A sum of squares for free fermions on an open ladder of three rungs

The c are fermion operators, and n = c†c. There are N particles. Enclose the lowest eigenvalue E₀ of
  (a) H = −n₃ − n₄ − (3c†₁c₂ + 3c†₁c₃ + 3c†₂c₄ + c†₃c₄ + 3c†₃c₅ + 3c†₄c₆ + 3c†₅c₆ + h.c.); N = 4
  (b) H = n₃ + n₄ − (2c†₁c₂ + c†₁c₃ + c†₂c₄ + c†₃c₄ + c†₃c₅ + c†₄c₆ + 2c†₅c₆ + h.c.); N = 4

Bounds are rounded outwards (lower ones down, upper ones up). Unless stated otherwise, percentages come from the rounded numbers as printed.

(a) The aim is to write the energy as a constant plus squares A†A, whose means cannot be negative. H is unchanged by complex conjugation and the site permutations (1 5)(2 6) and (1 2)(3 4)(5 6). Average the ground state over the group that these generate, and write ≃ between operators that then have equal means. Then H ≃ −2n₃ − 12c†₁c₂ − 24c†₁c₃ − 2c†₃c₄. Take
  A₁ = c₁ − 2c₂ − 6c₃ + 6c₄ + 8c₅ − 8c₆
    A₁†A₁ = n₁ + 4n₂ + 36n₃ + 36n₄ + 64n₅ + 64n₆ − (2c†₁c₂ + 6c†₁c₃ − 6c†₁c₄ − 8c†₁c₅ + 8c†₁c₆ − 12c†₂c₃ + 12c†₂c₄ + 16c†₂c₅ − 16c†₂c₆ + 36c†₃c₄ + 48c†₃c₅ − 48c†₃c₆ − 48c†₄c₅ + 48c†₄c₆ + 64c†₅c₆ + h.c.) ≃ 133n₁ + 72n₃ − 132c†₁c₂ − 228c†₁c₃ + 228c†₁c₄ + 48c†₁c₅ − 48c†₁c₆ − 72c†₃c₄
  A₂ = c†₁ − c†₂ + 5c†₃ + 5c†₅ + 3c†₆
    A₂†A₂ = 61 − n₁ − n₂ − 25n₃ − 25n₅ − 9n₆ + (c†₁c₂ − 5c†₁c₃ − 5c†₁c₅ − 3c†₁c₆ + 5c†₂c₃ + 5c†₂c₅ + 3c†₂c₆ − 25c†₃c₅ − 15c†₃c₆ − 15c†₅c₆ + h.c.) ≃ 61 − 36n₁ − 25n₃ − 28c†₁c₂ − 60c†₁c₃ − 20c†₁c₄ − 4c†₁c₅ + 4c†₁c₆
  (Σn − 4) ≃ −4 + 4n₁ + 2n₃, whose mean is 0
Let W = A₁†A₁ + 12A₂†A₂ + 75(Σn − 4), and compare it with the energy term by term:
operator | coefficient in W | in 40H
c†₁c₂ | −132 + 12·(−28) = −468 | −480
c†₁c₃ | −228 + 12·(−60) = −948 | −960
c†₃c₄ | −72 | −80
n₃ | 72 + 12·(−25) + 75·2 = −78 | −80
n₁ | 133 + 12·(−36) + 75·4 = 1 | 0
c†₁c₄ | 228 + 12·(−20) = −12 | 0
c†₁c₅ | 48 + 12·(−4) = 0 | 0
c†₁c₆ | −48 + 12·4 = 0 | 0
1 | 12·61 + 75·(−4) = 432 | 0
So 40H ≃ W − 432 − n₁ − 2n₃ − 12c†₁c₂ − 12c†₁c₃ + 12c†₁c₄ − 8c†₃c₄. As ⟨W⟩ ≥ 0 and products of n's have means in [0, 1] and the other terms in [−½, ½], E₀ ≥ (−432 − 1 − 2 − 6 − 6 − 6 − 4)/40 = −11.425.

For an upper bound, take the state (unnormalized; a ket lists its sites' occupations, and its own creation operators stand in the order of those sites):
  |111010⟩ + |111001⟩ + |110110⟩ + |110101⟩ − 2|101110⟩ − 2|101101⟩ + |101011⟩ + |100111⟩ − 2|011110⟩ − 2|011101⟩ + |011011⟩ + |010111⟩ on sites 1, 2, 3, 4, 5 and 6, with ⟨c†₁c₂⟩ = ⟨c†₅c₆⟩ = 5/12, ⟨c†₁c₃⟩ = ⟨c†₂c₄⟩ = ⟨c†₃c₄⟩ = ⟨c†₃c₅⟩ = ⟨c†₄c₆⟩ = 1/6, ⟨n₃⟩ = ⟨n₄⟩ = 5/6
This gives −12·(5/12) − 26·(1/6) = −28/3 from the hopping and −2·(5/6) = −5/3 from the site terms. So ⟨H⟩ = −11.

Hence −11.425 ≤ E₀ ≤ −11, a gap of 4.6% of the energy that the trial state gains by hopping (9.333). Numerically (uncertified) E₀ ≈ −11.0000, so the lower bound has all of the slack. Of the unrounded lower bound's slack in the ground state, in shares rounded to add up, the squares in turn hold 15%, 12%, and the leftover terms 73%.

(b) Average as before. Then H ≃ 2n₃ − 8c†₁c₂ − 8c†₁c₃ − 2c†₃c₄. Take
  A₁ = 3c₃ − 3c₄ − 4c₅ + 4c₆
    A₁†A₁ = 9n₃ + 9n₄ + 16n₅ + 16n₆ − (9c†₃c₄ + 12c†₃c₅ − 12c†₃c₆ − 12c†₄c₅ + 12c†₄c₆ + 16c†₅c₆ + h.c.) ≃ 32n₁ + 18n₃ − 32c†₁c₂ − 48c†₁c₃ + 48c†₁c₄ − 18c†₃c₄
  A₂ = 2c†₃ + c†₄ + 4c†₅ + 4c†₆
    A₂†A₂ = 37 − 4n₃ − n₄ − 16n₅ − 16n₆ − (2c†₃c₄ + 8c†₃c₅ + 8c†₃c₆ + 4c†₄c₅ + 4c†₄c₆ + 16c†₅c₆ + h.c.) ≃ 37 − 32n₁ − 5n₃ − 32c†₁c₂ − 24c†₁c₃ − 24c†₁c₄ − 4c†₃c₄
  (Σn − 4) ≃ −4 + 4n₁ + 2n₃, whose mean is 0
Let W = A₁†A₁ + 2A₂†A₂ + 8(Σn − 4):
operator | in W | in 12H
c†₁c₂ | −32 + 2·(−32) = −96 | −96
c†₁c₃ | −48 + 2·(−24) = −96 | −96
c†₃c₄ | −18 + 2·(−4) = −26 | −24
n₃ | 18 + 2·(−5) + 8·2 = 24 | 24
c†₁c₄ | 48 + 2·(−24) = 0 | 0
n₁ | 32 + 2·(−32) + 8·4 = 0 | 0
1 | 2·37 + 8·(−4) = 42 | 0
So 12H ≃ W − 42 + 2c†₃c₄. Thus E₀ ≥ (−42 − 1)/12 = −43/12 ≥ −3.5834.

For an upper bound, take the state:
  2|111010⟩ + 2|111001⟩ + 2|110110⟩ + 2|110101⟩ − 3|101110⟩ − 3|101101⟩ + 2|101011⟩ + 2|100111⟩ − 3|011110⟩ − 3|011101⟩ + 2|011011⟩ + 2|010111⟩ on sites 1, 2, 3, 4, 5 and 6, with ⟨c†₁c₂⟩ = ⟨c†₅c₆⟩ = 13/34, ⟨c†₁c₃⟩ = ⟨c†₂c₄⟩ = ⟨c†₃c₅⟩ = ⟨c†₄c₆⟩ = 3/17, ⟨c†₃c₄⟩ = 4/17, ⟨n₃⟩ = ⟨n₄⟩ = 13/17
This gives −8·(13/34) − 8·(3/17) − 2·(4/17) = −84/17 from the hopping and 2·(13/17) = 26/17 from the site terms. So ⟨H⟩ = −58/17 ≤ −3.4117.

Hence −3.5834 ≤ E₀ ≤ −3.4117, a gap of 3.5% of the energy that the trial state gains by hopping (4.941). Numerically E₀ ≈ −3.4142, so the lower bound has 99% of the slack. The squares hold 1%, 25%, and the leftover terms 74%.